Stretching zero-point energy of 3-methyl-1,2-butadiene

Consider the 8 bonds to hydrogen of 3-methyl-1,2-butadiene (SMILES C=C=C(C)C), leaving out all other motion: 1, 2, 3 and 4 are C–H (1.104 Å, a = 1.95 Å⁻¹); 5 and 6 are C–H (1.099 Å, a = 1.93 Å⁻¹); 7 and 8 are C–H (1.097 Å, a = 1.94 Å⁻¹). With Δrᵢ a bond's extension and aᵢ its Morse parameter, let xᵢ = aᵢΔrᵢ ∈ ℝ, pᵢ = −i∂/∂xᵢ and yᵢ = 1 − exp(−xᵢ). Wilson's kinetic matrix and B3LYP/def2-SVP force constants, rounded and without couplings under 0.4%, give symmetric matrices g and f. In cm⁻¹, H = p·gp + y·fy, with

p·gp = 68.9(p₁² + p₂² + p₃² + p₄²) + 67.5(p₅² + p₆²) + 68.2(p₇² + p₈²) − 3.1(p₁p₂ + p₃p₄) − 3.3(p₁p₅ + p₂p₅ + p₃p₆ + p₄p₆) − 4.8p₇p₈,
y·fy = 34200(y₁² + y₂² + y₃² + y₄²) + 36400(y₅² + y₆²) + 36500(y₇² + y₈²) + 500(y₁y₂ + y₃y₄ + y₇y₈).

Bound its lowest eigenvalue E. All claims are about this model, not about experiment.

Bounds, including any figure marked "at least", are rounded outwards (lower ones down, upper ones up); within lower bounds, ε and d·η/2 are rounded up, and the bonds' energies down. The percentages below come from the printed numbers.

Uncoupled, each bond would be a Morse oscillator with energy √(gᵢᵢfᵢᵢ) − gᵢᵢ/4, in all 4·1517.825 + 2·1550.607 + 2·1560.702 = 12293.918. Since |2gᵢⱼpᵢpⱼ| ≤ ε(gᵢᵢpᵢ² + gⱼⱼpⱼ²) for ε = |gᵢⱼ|/√(gᵢᵢgⱼⱼ), and likewise for f, paying for the cross terms leaves the shares (0.952, 0.952, 0.952, 0.952, 0.95, 0.95, 0.964, 0.964) of the gᵢᵢ and (0.992, 0.992, 0.992, 0.992, 1, 1, 0.993, 0.993) of the fᵢᵢ. So E ≥ 4·1475.35 + 2·1511.76 + 2·1527.22 = 11979.36, and with one quantum in bond 1 the next level is at least 14831.68.

Completing a square with any vector field F(x) gives p·gp ≥ div F − F·g⁻¹F. Take F = N(y − η) for a matrix N with diagonal d, so that div F = Σdᵢ(1 − yᵢ), and put η = f⁻¹d/2. What remains is a quadratic form, and

E ≥ tr N − d·η/2 whenever f − Nᵀg⁻¹N ⪰ 0.

For N = diag(1504, 1504, 1504, 1504, 1529.4, 1529.4, 1555, 1555) that matrix has the pivots 1330, 1140, 1330, 1140, 9.34, 9.34, 1000, 3.80, and E ≥ 12184.8 − 130.69. The choice N = √(gf) makes the matrix vanish. Its trace is half the sum of the harmonic frequencies 3020.8, 3020.8, 3093.1, 3093.1, 3110.1, 3159.7, 3159.7, 3199.5, which before their rounding is at least 12428.364. It has d = (1534.76, 1534.76, 1534.76, 1534.76, 1567.25, 1567.25, 1577.40, 1577.40) and η = (0.0223, 0.0223, 0.0223, 0.0223, 0.0215, 0.0215, 0.0215, 0.0215), whose unrounded values give d·η/2 ≤ 135.968.

From above, take the product of exp(−bᵢ(1 − mᵢ)xᵢ + bᵢyᵢ), with b = (22.28, 22.28, 22.28, 22.28, 23.22, 23.22, 23.13, 23.13) and means ⟨y⟩ = m = (0.0223, 0.0223, 0.0223, 0.0223, 0.0215, 0.0215, 0.0215, 0.0215). Its energy is 6078.92 (kinetic) + 6079.58 (variances) + 136.15 (m·fm). Ritz's method multiplies it by polynomials in y. Each distance below is to the best opposite bound, 12292.413730 or 12292.413733, relative to the anharmonic correction 135.968.

method | bound | distance | time
N diagonal | ≥ 12054.11 | 175% | 30 ms
N on bonds that meet (22 entries) | ≥ 12292.396 | 0.013% | 20 ms
N full (64 entries) | ≥ 12292.396 | 0.013% | 10 ms
degree 0 (1 function) | ≤ 12294.7 | 1.7% | 50 ms
degree 2 (45 functions) | ≤ 12292.448 | 0.025% | 40 ms
degree 4 (495 functions) | ≤ 12292.413791 | 4.5×10⁻⁵% | 60 ms
degree 6 (3003 functions) | ≤ 12292.413733 | 2.2×10⁻⁶% | 200 ms

Temple's inequality, with the variance 0.003556 at degree 6 and the next level's bound 14831.68, gives E ≥ 12292.413730. That beats the full N. So 12292.413730 ≤ E ≤ 12292.413733 for 3-methyl-1,2-butadiene, and the uncoupled value is too high by at least 1.5.

Forcing some entries of N to zero, and maximizing its trace again, shows what the 5 kinds of pair with the largest |NᵢⱼNⱼᵢ| are worth; the loss is the fall in the lower bound. Couplings are relative to the geometric mean of the diagonal, and the correlation of the y's is the Ritz state's.

pairs | bonds | in g | in f | correlation | loss
(7,8) | C–H, C–H | −0.035 | 0.007 | −0.021 | 44
(1,5) (2,5) (3,6) (4,6) | C–H, C–H | −0.024 | 0 | −0.012 | 100
(1,2) (3,4) | C–H, C–H | −0.022 | 0.007 | −0.015 | 46
(1,3) (2,4) | C–H, C–H | 0 | 0 | −1×10⁻¹¹ | <0.3
(1,4) (2,3) | C–H, C–H | 0 | 0 | −1×10⁻¹¹ | <0.3

For other masses, recalculate the full N, and the Ritz value at degree 6 with b and m adapted to the new g. A deuteron on bond 1 makes g₁₁ = 37.12 and 11891.688 ≤ E ≤ 11891.707. A deuteron on bond 5 makes g₅₅ = 36.37 and 11883.028 ≤ E ≤ 11883.048. A deuteron on bond 7 makes g₇₇ = 36.75 and 11880.320 ≤ E ≤ 11880.340. In this model deuterium therefore prefers bond 7 (C–H), by at least 2.6 cm⁻¹.

Gaps and ratios use the printed bounds unless stated. Intermediate decimals and uncertified values are each rounded from full precision. The final lower bound is from Temple's inequality.